Bazley's projection for a perturbed oscillator in two dimensions

(a) A particle in two dimensions has H = −∇² + V with V = V₀ + P, V₀ = 4r² and P = 1/(r² + 1) (ħ²/2m = 1). E₀ is its lowest energy. Bound E₀ from below using only matrix elements of 1/P.
(b) As in (a), with P = 6/(r² + 1).

Bounds are rounded outwards (lower ones down, upper ones up). Gaps and percentages come from the rounded numbers as printed.

(a) The ground state has no node, so work among radial states. Here ∇²ψ = ψ″ + ψ′/r, with weight r.

With V₀ alone the levels are eₙ = 2(4n + 2), so E₀ ≥ 4. As P > 0, Cauchy–Schwarz gives P ≥ Σ|φᵢ⟩(M⁻¹)ᵢⱼ⟨φⱼ| over the first few eigenfunctions, with Mᵢⱼ = (φᵢ, φⱼ/P). This leaves all other levels unmoved. Here 1/P = r² + 1. In units of ‖φ₀‖², integrals are averages over e^(−2r²), with ⟨rⁿ⁺²⟩/⟨rⁿ⟩ = (n + 2)/4.

Start with φ₀ = e^(−r²):
  M₀₀ = ⟨1 + r²⟩ = 1 + 1/2 = 3/2
The lowest level moves to 4 + 2/3 = 14/3, which is under e₁ = 12 and so bounds E₀.

Add φ₁ = (1 − 2r²)e^(−r²), of energy 12 and squared norm 1:
  M₀₁ = ⟨1 − r² − 2r⁴⟩ = 1 − 1/2 − 1 = −1/2
  M₁₁ = ⟨1 − 3r² + 4r⁶⟩ = 1 − 3/2 + 3 = 5/2
On this span the operator is diag(e) + M⁻¹diag(‖φ‖²) = [[33/7, 1/7], [1/7, 87/7]]. Its characteristic equation 7E² − 120E + 410 = 0 has no root below 4.7116, which is under e₂ = 20 and so bounds E₀.

Add φ₂ = (1 − 4r² + 2r⁴)e^(−r²), of energy 20 and squared norm 1:
  M₀₂ = ⟨1 − 3r² − 2r⁴ + 2r⁶⟩ = 1 − 3/2 − 1 + 3/2 = 0
  M₁₂ = ⟨1 − 5r² + 4r⁴ + 6r⁶ − 4r⁸⟩ = 1 − 5/2 + 2 + 9/2 − 6 = −1
  M₂₂ = ⟨1 − 7r² + 12r⁴ + 4r⁶ − 12r⁸ + 4r¹⁰⟩ = 1 − 7/2 + 6 + 3 − 18 + 15 = 7/2
On this span the operator is diag(e) + M⁻¹diag(‖φ‖²) = [[203/43, 7/43, 2/43], [7/43, 537/43, 6/43], [2/43, 6/43, 874/43]]. Its characteristic equation 43E³ − 1614E² + 17574E − 51500 = 0 has no root below 4.7173, which is under e₃ = 28 and so bounds E₀.

Upper bound. Take ψ = (1 + r²)φ with φ = e^(−3r²/2), where the prefactor cancels the denominator of P. Averaging over the normalized φ², ⟨rⁿ⁺²⟩/⟨rⁿ⟩ = (n + 2)/6, so ⟨r²⟩ = 1/3, ⟨r⁴⟩ = 2/9 and ⟨r⁶⟩ = 2/9. Then
  norm = ⟨r⁴ + 2r² + 1⟩ = 2/9 + 2/3 + 1 = 17/9
  kinetic = ⟨9r⁶ + 6r⁴ + r²⟩ = 2 + 4/3 + 1/3 = 11/3
  potential = ⟨4r⁶ + 8r⁴ + 5r² + 1⟩ = 8/9 + 16/9 + 5/3 + 1 = 16/3
and E₀ ≤ (11/3 + 16/3)/(17/9) = 81/17 < 4.7648.

So 4.7173 ≤ E₀ ≤ 4.7648, a gap of 6.6% of the shift that P causes (0.719). Numerically (uncertified) E₀ ≈ 4.71882. On the same scale the lower bounds 4.0000, 4.6666, 4.7116 and 4.7173 miss it by 100%, 7.3%, 1.0% and 0.21%, and the upper by 6.4%.

(b) With V₀ alone the levels are eₙ = 2(4n + 2), so E₀ ≥ 4. Here 1/P = r²/6 + 1/6.

Start with φ₀ = e^(−r²):
  M₀₀ = ⟨1/6 + r²/6⟩ = 1/6 + 1/12 = 1/4
The lowest level moves to 4 + 4 = 8, which is under e₁ = 12 and so bounds E₀.

Add φ₁ = (1 − 2r²)e^(−r²), of energy 12 and squared norm 1:
  M₀₁ = ⟨1/6 − r²/6 − r⁴/3⟩ = 1/6 − 1/12 − 1/6 = −1/12
  M₁₁ = ⟨1/6 − r²/2 + 2r⁶/3⟩ = 1/6 − 1/4 + 1/2 = 5/12
On this span the operator is diag(e) + M⁻¹diag(‖φ‖²) = [[58/7, 6/7], [6/7, 102/7]]. Its characteristic equation 7E² − 160E + 840 = 0 has no root below 8.17, which is under e₂ = 20 and so bounds E₀.

Add φ₂ = (1 − 4r² + 2r⁴)e^(−r²), of energy 20 and squared norm 1:
  M₀₂ = ⟨1/6 − r²/2 − r⁴/3 + r⁶/3⟩ = 1/6 − 1/4 − 1/6 + 1/4 = 0
  M₁₂ = ⟨1/6 − 5r²/6 + 2r⁴/3 + r⁶ − 2r⁸/3⟩ = 1/6 − 5/12 + 1/3 + 3/4 − 1 = −1/6
  M₂₂ = ⟨1/6 − 7r²/6 + 2r⁴ + 2r⁶/3 − 2r⁸ + 2r¹⁰/3⟩ = 1/6 − 7/12 + 1 + 1/2 − 3 + 5/2 = 7/12
On this span the operator is diag(e) + M⁻¹diag(‖φ‖²) = [[358/43, 42/43, 12/43], [42/43, 642/43, 36/43], [12/43, 36/43, 944/43]]. Its characteristic equation 43E³ − 1944E² + 27224E − 116160 = 0 has no root below 8.1823, which is under e₃ = 28 and so bounds E₀.

Upper bound. Take ψ = (1 + r²)φ with φ = e^(−5r²/4), where the prefactor cancels the denominator of P. Averaging over the normalized φ², ⟨rⁿ⁺²⟩/⟨rⁿ⟩ = (n + 2)/5, so ⟨r²⟩ = 2/5, ⟨r⁴⟩ = 8/25 and ⟨r⁶⟩ = 48/125. Then
  norm = ⟨r⁴ + 2r² + 1⟩ = 8/25 + 4/5 + 1 = 53/25
  kinetic = ⟨25r⁶/4 + 5r⁴/2 + r²/4⟩ = 12/5 + 4/5 + 1/10 = 33/10
  potential = ⟨4r⁶ + 8r⁴ + 10r² + 6⟩ = 192/125 + 64/25 + 4 + 6 = 1762/125
and E₀ ≤ (33/10 + 1762/125)/(53/25) = 4349/530 < 8.2057.

So 8.1823 ≤ E₀ ≤ 8.2057, a gap of 0.56% of the shift that P causes (4.18). Numerically (uncertified) E₀ ≈ 8.18444. On the same scale the lower bounds 4.0000, 8.0000, 8.1700 and 8.1823 miss it by 100%, 4.4%, 0.35% and 0.051%, and the upper by 0.51%.